Glauber dynamics of the Ising model with mixed couplings in a field on the tetragonal lattice

Every site of the tetragonal lattice (each site has 4 in-plane bonds and 2 interlayer bonds) has a spin + or −. A configuration's weight has a factor 4/3 per in-plane bond with equal spins, 1/2 per interlayer bond with equal spins and 5 per +. At rate 1 each site is redrawn given the rest. Bound the generator's least nonzero decay rate Δ, for all large periodic systems whose sides are multiples of 6 cells.

All bounds and ranges are rounded outwards (lower limits down, upper ones up). The percentage width comes from the printed bounds.

Dobrushin's bound. A one-site difference between two coupled copies heals at rate 1. It spreads to a neighbour no faster than its influence, the total variation by which it changes that neighbour's law. So Δ ≥ 1 − Σ influence. Throughout, outside neighbours are treated as independent, even if shared or adjacent, which only adds cases. A site's law, as one neighbour (the partner) changes, with one row for each value of its odds:
other neighbours | odds +:− without the partner | P(+) if the partner is +, − | influence (decimals rounded up)
in-plane bond (largest only):
in-plane +++, interlayer ++ | 80:27 | 320/401, 20/29 | 0.1084
in-plane ++−, interlayer ++ | 5:3 | 20/29, 5/9 | 35/261
in-plane ++−, interlayer +− | 20:3 | 80/89, 5/6 | 35/534
in-plane +−−, interlayer ++ | 15:16 | 5/9, 45/109 | 140/981
in-plane +−−, interlayer +− | 15:4 | 5/6, 45/61 | 35/366
in-plane −−−, interlayer ++ | 135:256 | 45/109, 405/1429 | 0.1295
in-plane −−−, interlayer +− | 135:64 | 45/61, 405/661 | 0.1250
in-plane −−−, interlayer −− | 135:16 | 45/49, 405/469 | 180/3283
interlayer bond (largest only):
in-plane ++++, interlayer + | 640:81 | 320/401, 1280/1361 | 0.1425
in-plane +++−, interlayer + | 40:9 | 20/29, 80/89 | 540/2581
in-plane ++−−, interlayer + | 5:2 | 5/9, 5/6 | 5/18
in-plane ++−−, interlayer − | 10:1 | 5/6, 20/21 | 5/42
in-plane +−−−, interlayer + | 45:32 | 45/109, 45/61 | 2160/6649
in-plane +−−−, interlayer − | 45:8 | 45/61, 45/49 | 540/2989
in-plane −−−−, interlayer + | 405:512 | 405/1429, 405/661 | 0.3293
in-plane −−−−, interlayer − | 405:128 | 405/661, 405/469 | 0.2509
With the largest influences rounded up, 1 − (4·140/981 + 2·0.3293) is about −0.23, so it fails.

Pairs. Minus the generator is a sum H of projectors hₓ = 1 − (conditional average over site x), which commute unless adjacent, so H² ≥ H + Σ{h,h′} over bonds. Also {h,h′} ≥ −c(h + h′), with c the two sites' maximal correlation given the rest. The largest distinct values:
bond | their odds without each other | joint weights | c²
in-plane | 15:16, 15:16 | [[225,180], [180,256]] | 25200²/(405·436·405·436) = 19600/962361
interlayer | 405:512, 405:512 | [[164025,414720], [414720,262144]] | 0.1084
So the largest c on each bond equals the largest influence, and this gains nothing on Dobrushin.

The coefficient of h may depend on the other sites, which h leaves alone. An exact check shows {h,h′} + ah + a′h′ ≥ 0 with these a, listed by the site's odds without its partner, for partner +, −:
interlayer bond: 640:81 → 0.123, 0.409; 2560:81 → 0.043, 0.152; 40:9 → 0.165, 0.517; 160:9 → 0.069, 0.242; 45:32 → 0.211, 0.506; 45:8 → 0.149, 0.476; 405:512 → 0.2, 0.425; 405:128 → 0.236, 0.419; 5:2 → 0.191, 0.568; 10:1 → 0.106, 0.358
in-plane bond: 80:27 → 0.171, 0.026; 320:27 → 0.119, −0.012; 1280:27 → 0.156, −0.047; 135:256 → 0.232, 0.132; 135:64 → 0.159, 0.067; 135:16 → 0.062, 0.023; 5:3 → 0.191, 0.057; 20:3 → 0.118, 0.008; 80:3 → 0.164, −0.043; 15:16 → 0.217, 0.092; 15:4 → 0.12, 0.039; 15:1 → 0.15, −0.028
Over its bonds, a site's a add up, for example, to 2·0.165 + 0.026 + 3·0.191 = 0.929 amid in-plane +++−, interlayer ++; 0.517 + 0.069 − 0.012 + 3·0.118 = 0.928 amid in-plane +++−, interlayer +−; 2·0.191 + 2·0.057 + 2·0.217 = 0.93 amid in-plane ++−−, interlayer ++; 0.568 + 0.106 + 2·0.008 + 2·0.12 = 0.93 amid in-plane ++−−, interlayer +−; 2·0.211 + 0.232 + 3·0.092 = 0.93 amid in-plane +−−−, interlayer ++; 0.506 + 0.149 + 0.159 + 3·0.039 = 0.931 amid in-plane +−−−, interlayer +−; 0.425 + 0.236 + 4·0.067 = 0.929 amid in-plane −−−−, interlayer +−. The largest possible sum is 0.931, so Δ ≥ 0.069.

Clusters. A semidefinite program shares the products in H² among the bonds and the connected sets of k sites, so that each set's Σb{h,h′} + Σah is ≥ 0 for every boundary. Then Δ ≥ 1 − Σa, summed over the sets that contain a site.
k | shapes | boundary cases | Δ ≥ (each a constant) | Δ ≥ (each a depends on the neighbours) | unknowns in the latter | seconds
2 | 2 | 133 | fails (≈ −0.23) | 0.0736 | 44 | 0.06
3 | 3 | 2070 | fails (≈ −0.16) | 0.116 | 213 | 5
Without the positive products of non-neighbours, k = 3 gives 0.0879.

Upper bound. Δ ≤ ⟨H²⟩/⟨H⟩ for any test function. Take Σεₓuₓ, with u = 1, −1 on +, − and ε changing sign across interlayer bonds only. With dₓ = hₓuₓ, the ratio is 1 + 2Σ_bonds Re(ε*ε′)⟨dd′⟩/Σ_sites |ε|²⟨d²⟩. Each average lies between its extremes over all boundary conditions of a surrounding patch:
patch | ⟨d²⟩ | ⟨dd′⟩ in-plane | ⟨dd′⟩ interlayer | Δ ≤
12 sites (0.04 s) | 0.236 to 0.899 | −0.118 to −0.009 | 0.03 to 0.189 | 0.894
14 sites (0.06 s) | 0.256 to 0.892 | −0.118 to −0.011 | 0.03 to 0.182 | 0.884
20 sites (1 s) | 0.338 to 0.876 | −0.116 to −0.017 | 0.036 to 0.168 | 0.841
Per cell, the last is 1 + (−4·0.017 − 2·0.036)/(0.876). So 0.116 ≤ Δ ≤ 0.841, a width of 86% of the upper bound.